Casimir bounds for V₇ as a pair of butterflies sharing a body site

All 7 sites are V⁴⁺ (s = 1/2). H = Σ J Sᵢ·Sⱼ over 10 bonds (model values, cm⁻¹):
J = 40 on 1–2, 2–3
J = 20 on 1–4, 1–5, 2–4, 2–5, 2–6, 2–7, 3–6, 3–7
Bound E₀, the lowest of its 128 energies, by splitting H into solvable pieces.

Bounds are rounded outwards (lower ones down, upper ones up). Gaps, the slack and its shares come from the printed numbers.

If H is a sum of pieces, E₀ is at least the sum of their lowest eigenvalues. S(A) sums the spins on the sites A, so S(A)² = Σ s(s+1) + 2Σ Sᵢ·Sⱼ. Two such spins of sizes a and b, coupled to c (written a ⊗ b → c), have S(A)·S(B) = [c(c+1) − a(a+1) − b(b+1)]/2. Images are under the 8 symmetries generated by (6 7), (4 5) and (1 3)(4 6)(5 7).

Minimizing each bond, E₀ ≥ −2×40×(1/2)×(1/2 + 1) − 8×20×(1/2)×(1/2 + 1) = −180. That would need S₂·S(1,3…7) = −6×0.75 = −4.5, below its minimum −2.

A star is a site with some of its neighbours. A linear program shares the couplings among stars:
  20 S₂·S(1,3…7) ≥ −20×(1/2)×(3 + 1) = −40
  20 S₁·S(2,4,5) ≥ −20×(1/2)×(3/2 + 1) = −25; likewise S₃·S(2,6,7)
Pairs in several pieces get their full J: 2×20 = 40 on 1–2 (and pairs equivalent by symmetry). So E₀ ≥ −40 − 2×25 = −90. No weights do better: ⟨Sᵢ·Sⱼ⟩ = −0.25 on 1–2, 2–3; −0.5 on 1–4, 1–5, 3–6, 3–7; −0.375 on 2–4, 2–5, 2–6, 2–7 obeys all such inequalities at this energy. But it makes S(1,2,4)² = 2.25 + 2×(−0.25 − 0.5 − 0.375) = 0, below its minimum 0.75.

Adding triangles:
  10 S(1,2,4)² ≥ 10×(1/2)×(3/2) = 7.5; likewise S(1,2,5)², S(2,3,6)² and S(2,3,7)²
Pairs in several pieces get their full J: 2×20 = 40 on 1–2 (and pairs equivalent by symmetry). Subtract the squares' s(s+1) terms, 120×0.75 = 90. So E₀ ≥ 4×7.5 − 90 = −60. Bicliques such as S(1,2)·S(4,5) gain nothing.

Any state's mean energy bounds E₀ from above. A collinear state with 2 down frustrates 1–4, 1–5, 3–6, 3–7 and gives −2×10 − 4×5 + 4×5 = −20. In a coupled state Sᵢ acts as gᵢS(A) (projection theorem), with g = 1 at first. Joining A to B adds the energy K times the product S(A)·S(B), where K = Σ J gᵢgⱼ over the bonds between them:
  Align S(4,5) to 1: g = 1/2.
  Align S(6,7) to 1: g = 1/2.
  S₁ with S(4,5), 1/2 ⊗ 1 → 1/2: product (0.75 − 0.75 − 2)/2 = −1, K = 2×20×(1/2) = 20, energy −20; g scales by (0.75 − 1)/0.75 = −1/3 and 4/3.
  S(1,4,5) with S₃, 1/2 ⊗ 1/2 → 1: product (2 − 0.75 − 0.75)/2 = 0.25, K = 0, energy 0; g scales by 1/2 and 1/2.
  S(1,3,4,5) with S₂, 1 ⊗ 1/2 → 1/2: product (0.75 − 2 − 0.75)/2 = −1, K = 40×(−1/6) + 40×(1/2) + 2×20×(1/3) = 80/3, energy −80/3; g scales by (2 − 1)/0.75 = 4/3 and −1/3.
  S(1…5) with S(6,7), 1/2 ⊗ 1 → 1/2: product (0.75 − 0.75 − 2)/2 = −1, K = 2×20×(−1/3)×(1/2) + 2×20×(1/2)×(2/3) = 20/3, energy −20/3.
So E₀ ≤ −20 − 80/3 − 20/3 = −160/3, with S = 1/2.

method | certified E₀ | relative gap to −56.457
10 bonds | ≥ −180.000 | 219%
+ 69 stars | ≥ −90.000 | 59%
+ 4 triangles | ≥ −60.000 | 6.3%
+ 2 bicliques | ≥ −60.000 | 6.3%
+ mixtures of S(A)², S(B)², S(A)·S(B) (<0.1 s) | ≥ −60.000 | 6.3%
SDP, ⟨O†O⟩ ≥ 0 for O linear in the spins (7 moments, <0.1 s) | ≥ −90.001 | 59%
SDP, O quadratic (30 moments, <0.1 s) | ≥ −57.490 | 1.8%
collinear | ≤ −20.000 | 65%
coupled | ≤ −53.333 | 5.5%
diagonalization (blocks ≤ 14, <0.1 s) | −56.458 to −56.457 | 0

Uncertified ⟨Sᵢ·Sⱼ⟩, averaged over images, in the ground state (coupled state in brackets): −0.057 (−0.167) on 1–2, −0.427 (−0.417) on 1–4, −0.221 (−0.083) on 2–4. The last split's slack, −56.457 + 60 = 3.543, divides among its pieces by how far their means in that state (from unrounded correlations) exceed their minima:
piece | mean | minimum | share with images
10 S(1,2,4)² | 8.386 | 7.5 | 100%

Diagonalization finds S = 1/2 for the ground state. It puts other total spins, led by 3/2, above −54.405, so at least 2.052 cm⁻¹ higher.